A wire network of nine cells at flux 1/8 per square

· 1 · · ·
2 3 4 4 5
2 3 6 4 ·
2 2 7 · ·
8 9 · · ·

Equal digits mark the unit squares of one cell, and thin wires follow the cells' outlines. With f = 1/8 flux quanta per square, bound the lowest eigenvalue λ of (−i d/ds − a)², where a is the vector potential along a wire and junctions are Kirchhoff. In a superconductor, λ sets the Little–Parks shift of Tc.

Bounds are rounded outwards (lower ones down, upper ones up). Percentages come from the printed bounds.

From the picture's lower left corner, the junctions are at A(1, 4), B(2, 4), C(4, 4), D(2, 3), E(4, 3), F(2, 2), G(3, 2), H(0, 1), I(1, 1), J(2, 1), K(1, 0). A ring of length P whose flux is δ from an integer costs at least (2πδ/P)². Share out each wire's kinetic energy among rings:

cells enclosed | wires | P | flux | level | share | share×level ≥
5 | CE CE′ | 4 | 1/8 | π²/256 | 1/2 | 0.0192
8 | HI HK IK | 4 | 1/8 | π²/256 | 1/2 | 0.0192
9 | IJ IK JK | 4 | 1/8 | π²/256 | 1/2 | 0.0192
1, 3 | AB′ AF BD DF | 8 | 3/8 | 9π²/1024 | 1/2 | 0.0433
6, 7 | DF DG FJ GJ | 6 | 1/4 | π²/144 | 1/2 | 0.0342
1, 3, 6 | AB′ AF BD DG FG | 10 | 1/2 | π²/100 | 1/2 | 0.0493
2, 3, 4, 5, 6, 7 | AB AH BC CE′ EG GJ HI IJ | 16 | 3/2 | π²/256 | 1/2 | 0.0192
2, 3, 4, 6, 8, 9 | AB AH BC CE EG FG FJ HK JK | 16 | 3/2 | π²/256 | 1/2 | 0.0192

No wire's shares may exceed 1 in all, and each wire collects share×level from every ring through it. The phase θ is for later.

wire | cells beside it | ℓ | θ = 2πf∫x dy | share used | cost per probability
AB | 1, 3 | 1 | 0 | 1 | 0.0192 + 0.0192 = 0.0384
AB′ | 1 | 3 | −π/4 | 1 | 0.0433 + 0.0493 = 0.0926
AF | 2, 3 | 3 | −π/2 | 1 | 0.0433 + 0.0493 = 0.0926
AH | 2 | 4 | 0 | 1 | 0.0192 + 0.0192 = 0.0384
BC | 4 | 2 | 0 | 1 | 0.0192 + 0.0192 = 0.0384
BD | 3, 4 | 1 | −π/2 | 1 | 0.0433 + 0.0493 = 0.0926
CE | 4, 5 | 1 | −π | 1 | 0.0192 + 0.0192 = 0.0384
CE′ | 5 | 3 | −5π/4 | 1 | 0.0192 + 0.0192 = 0.0384
DF | 3, 6 | 1 | −π/2 | 1 | 0.0433 + 0.0342 = 0.0775
DG | 4, 6 | 2 | −3π/4 | 1 | 0.0342 + 0.0493 = 0.0835
EG | 4 | 2 | −π | 1 | 0.0192 + 0.0192 = 0.0384
FG | 6, 7 | 1 | 0 | 1 | 0.0493 + 0.0192 = 0.0685
FJ | 2, 7 | 1 | −π/2 | 1 | 0.0342 + 0.0192 = 0.0534
GJ | 7 | 2 | −3π/4 | 1 | 0.0342 + 0.0192 = 0.0534
HI | 2, 8 | 1 | 0 | 1 | 0.0192 + 0.0192 = 0.0384
HK | 8 | 2 | 0 | 1 | 0.0192 + 0.0192 = 0.0384
IJ | 2, 9 | 1 | 0 | 1 | 0.0192 + 0.0192 = 0.0384
IK | 8, 9 | 1 | −π/4 | 1 | 0.0192 + 0.0192 = 0.0384
JK | 9 | 2 | −π/2 | 1 | 0.0192 + 0.0192 = 0.0384

The cheapest wire bounds the whole, so λ ≥ 0.0384, set by AB, AH, BC, CE, CE′, EG, HI, HK, IJ, IK and JK. From above, London's trial state has constant modulus. If its phase winds (0, 1, 0, 1, 0, 0, 0, 0, 0) times around the cells, its loop currents 2πj obey Kirchhoff's equations, with lengths as resistances and winding − flux as the source:

4j₁ − j₃ = −1/8
10j₂ − 3j₃ − j₇ − j₈ − j₉ = 1 − 1/2
−j₁ − 3j₂ + 6j₃ − j₄ − j₆ = −1/4
−j₃ + 8j₄ − j₅ − 2j₆ = 1 − 3/8
−j₄ + 4j₅ = −1/8
−j₃ − 2j₄ + 4j₆ − j₇ = −1/8
−j₂ − j₆ + 4j₇ = −1/8
−j₂ + 4j₈ − j₉ = −1/8
−j₂ − j₈ + 4j₉ = −1/8

Thus j ≈ (−0.035804, 0.036272, −0.018215, 0.072916, −0.013021, −0.005217, −0.023486, −0.029576, −0.029576), and Σj×(right side) ≈ 0.085347. Times 4π², over the total length 34, this gives λ ≤ 0.09910. The windings (0, 1, 0, 0, 0, 0, 0, 0, 0) give the next-lowest value, 0.1195.

Solving on each wire gives an exact count. The levels below k² number Σ⌊kℓ/π⌋ plus the negative pivots of the Hermitian matrix with diagonal Σ cot kℓ and off-diagonals −Σexp(iθ)/sin kℓ.

Here every kℓ is below π, so only the pivots count.

k | pivots, A to K | count
0.2962 | 5.31, 5.15, 4.95, 5.47, 1.40, 7.63, 3.96, 4.47, 7.20, 4.27, 0.00049 | 0
0.2963 | 5.31, 5.15, 4.95, 5.47, 1.40, 7.62, 3.95, 4.46, 7.20, 4.26, −0.0031 | 1

The count gives 0.087734 ≤ λ ≤ 0.087794. The rings reach 44% of that upper bound, and London's exceeds it by 13%.

The three methods at this and other fields:

flux f | rings' bound, best shares | λ | London's bound | windings
1/20 | 0.0216 | 0.0378 to 0.0379 | 0.0397 | (0, 0, 0, 0, 0, 0, 0, 0, 0)
1/10 | 0.0403 | 0.0773 to 0.0774 | 0.0883 | (0, 1, 0, 0, 0, 0, 0, 0, 0)
1/8 | 0.0385 | 0.087734 to 0.087794 | 0.0991 | (0, 1, 0, 1, 0, 0, 0, 0, 0)
1/5 | 0.0438 | 0.132 to 0.133 | 0.156 | (0, 1, 0, 1, 0, 0, 0, 0, 0)
3/10 | 0.0685 | 0.166 to 0.167 | 0.230 | (0, 1, 1, 1, 0, 0, 0, 0, 0)
2/5 | 0.0588 | 0.218 to 0.219 | 0.359 | (0, 2, 1, 1, 0, 1, 0, 0, 0)
1/2 | 0.0685 | 0.214 to 0.215 | 0.387 | (0, 2, 1, 1, 1, 1, 0, 0, 1)